The vorticity at which a superconducting disc nucleates in a uniform field

The linearized Ginzburg–Landau operator H = (−i∇ − A)² − 6r² acts on the continuum disc r < 1, with ∂ψ/∂r = 0 at r = 1. The field is B = 8, plus a line of 0.25 flux quanta at the centre, where ψ vanishes, so A_φ = 0.25/r + 4r. Which angular factor e^(imφ) has the lowest level E, and what is E?

Bounds, including those on the potential, are rounded outwards (lower ones down, upper ones up). Gaps come from the printed numbers.

The enclosed flux is Φ = 0.25 + 4r² quanta, and sector m has the potential (m − Φ)²/r² − 6r². Since 0.25 ≤ Φ ≤ 4.25, any m < 0 or m > 5 has a higher potential everywhere than the nearer of those two, and can't be lowest. Put x = r² and write the radial function as r^|m − 0.25| f(x). For f > 0 obeying the boundary conditions, a sector's lowest level lies within the range of Hf/f (Barta). When its numerator and denominator are expanded in x^j(1 − x)^(n − j), with n the larger degree, Hf/f is a weighted mean of the ratios of their coefficients. Numerical solutions suggest separating the sectors at 0.21.

The potential alone exceeds 3.5 for m = 0.

m = 2: Hf = −4x f″ − 11f′ − (14 − 10x)f, with f′(1) = −(7/8)f(1).
  f = 48 − 60x + 42x² − 19x³ + 6x⁴ − x⁵, f′ = −60 + 84x − 57x² + 24x³ − 5x⁴,
  Hf/f = (−12 + 60x − 105x² + 134x³ − 139x⁴ + 74x⁵ − 10x⁶)/(48 − 60x + 42x² − 19x³ + 6x⁴ − x⁵).
The ratios are −12/48 ≈ −0.25, −12/228 ≈ −0.05, 15/462 ≈ 0.03, 74/509 ≈ 0.15, 53/321 ≈ 0.17, 6/110 ≈ 0.05, 2/16 ≈ 0.13, all below 0.21.

m = 1: Hf = −4x f″ − 7f′ − (6 − 10x)f, with f′(1) = −(3/8)f(1).
  f = 17 − 16x + 8x² − x³, f′ = −16 + 16x − 3x²,
  Hf/f = (10 + 90x − 163x² + 86x³ − 10x⁴)/(17 − 16x + 8x² − x³).
The ratios are 10/17 ≈ 0.59, 130/52 ≈ 2.50, 167/62 ≈ 2.69, 70/35 ≈ 2.00, 13/8 ≈ 1.63, all above 0.21.

m = 3: Hf = −4x f″ − 15f′ − (22 − 10x)f, with f′(1) = −(11/8)f(1).
  f = 135 − 200x + 150x² − 71x³ + 21x⁴ − 3x⁵, f′ = −200 + 300x − 213x² + 84x³ − 15x⁴,
  Hf/f = (30 + 50x − 401x² + 794x³ − 707x⁴ + 276x⁵ − 30x⁶)/(135 − 200x + 150x² − 71x³ + 21x⁴ − 3x⁵).
The ratios are 30/135 ≈ 0.22, 230/610 ≈ 0.38, 299/1175 ≈ 0.25, 290/1229 ≈ 0.24, 219/733 ≈ 0.30, 70/236 ≈ 0.30, 12/32 ≈ 0.38, all above 0.21.

m = 4: Hf = −4x f″ − 19f′ − (30 − 10x)f, with f′(1) = −(15/8)f(1).
  f = 47 − 78x + 58x² − 23x³ + 4x⁴, f′ = −78 + 116x − 69x² + 16x³,
  Hf/f = (72 + 142x − 657x² + 774x³ − 350x⁴ + 40x⁵)/(47 − 78x + 58x² − 23x³ + 4x⁴).
The ratios are 72/47 ≈ 1.53, 502/157 ≈ 3.20, 631/216 ≈ 2.92, 375/153 ≈ 2.45, 155/55 ≈ 2.82, 21/8 ≈ 2.63, all above 0.21.

m = 5: Hf = −4x f″ − 23f′ − (38 − 10x)f, with f′(1) = −(19/8)f(1).
  f = 60 − 100x + 63x² − 15x³, f′ = −100 + 126x − 45x²,
  Hf/f = (20 + 998x − 1999x² + 1200x³ − 150x⁴)/(60 − 100x + 63x² − 15x³).
The ratios are 20/60 ≈ 0.33, 1078/140 ≈ 7.70, 1115/123 ≈ 9.07, 276/51 ≈ 5.41, 69/8 ≈ 8.63, all above 0.21.

So the ground state has m = 2. Polynomials fitted to flatten Hf/f about the numerical energies, checked exactly, for it and for m = 3, which lies about 0.231 higher:
degree | E ≥ | E ≤ | m = 3 level ≥ | ≤ | E's gap/splitting | seconds
3 | −0.34 | 0.43 | −0.5 | 1.0 | 3.3 | 0.01
4 | 0.028 | 0.113 | 0.22 | 0.38 | 0.37 | 0.02
6 | 0.07110 | 0.07165 | 0.30214 | 0.30310 | 0.0024 | 0.02
8 | 0.0713740 | 0.0713758 | 0.3026226 | 0.3026259 | 7.8e-6 | 0.03

The candidate sectors' lowest levels are about 7.524 (m = 0), 1.918 (m = 1), 0.0714 (m = 2), 0.3026 (m = 3), 2.698 (m = 4) and 7.272 (m = 5). The commutator bound H ≥ B − 6r² would claim 2, which is false here: it omits a boundary term.

The lowest sector as B is scaled, with the flux line fixed:
factor | m | lower | upper
0.3 | 1 | −2.2567 | −2.2566
0.55 | 1 | −1.6963 | −1.6962
0.85 | 2 | −0.6571 | −0.6570
1 | 2 | 0.0713 | 0.0714
1.1 | 3 | 0.3962 | 0.3963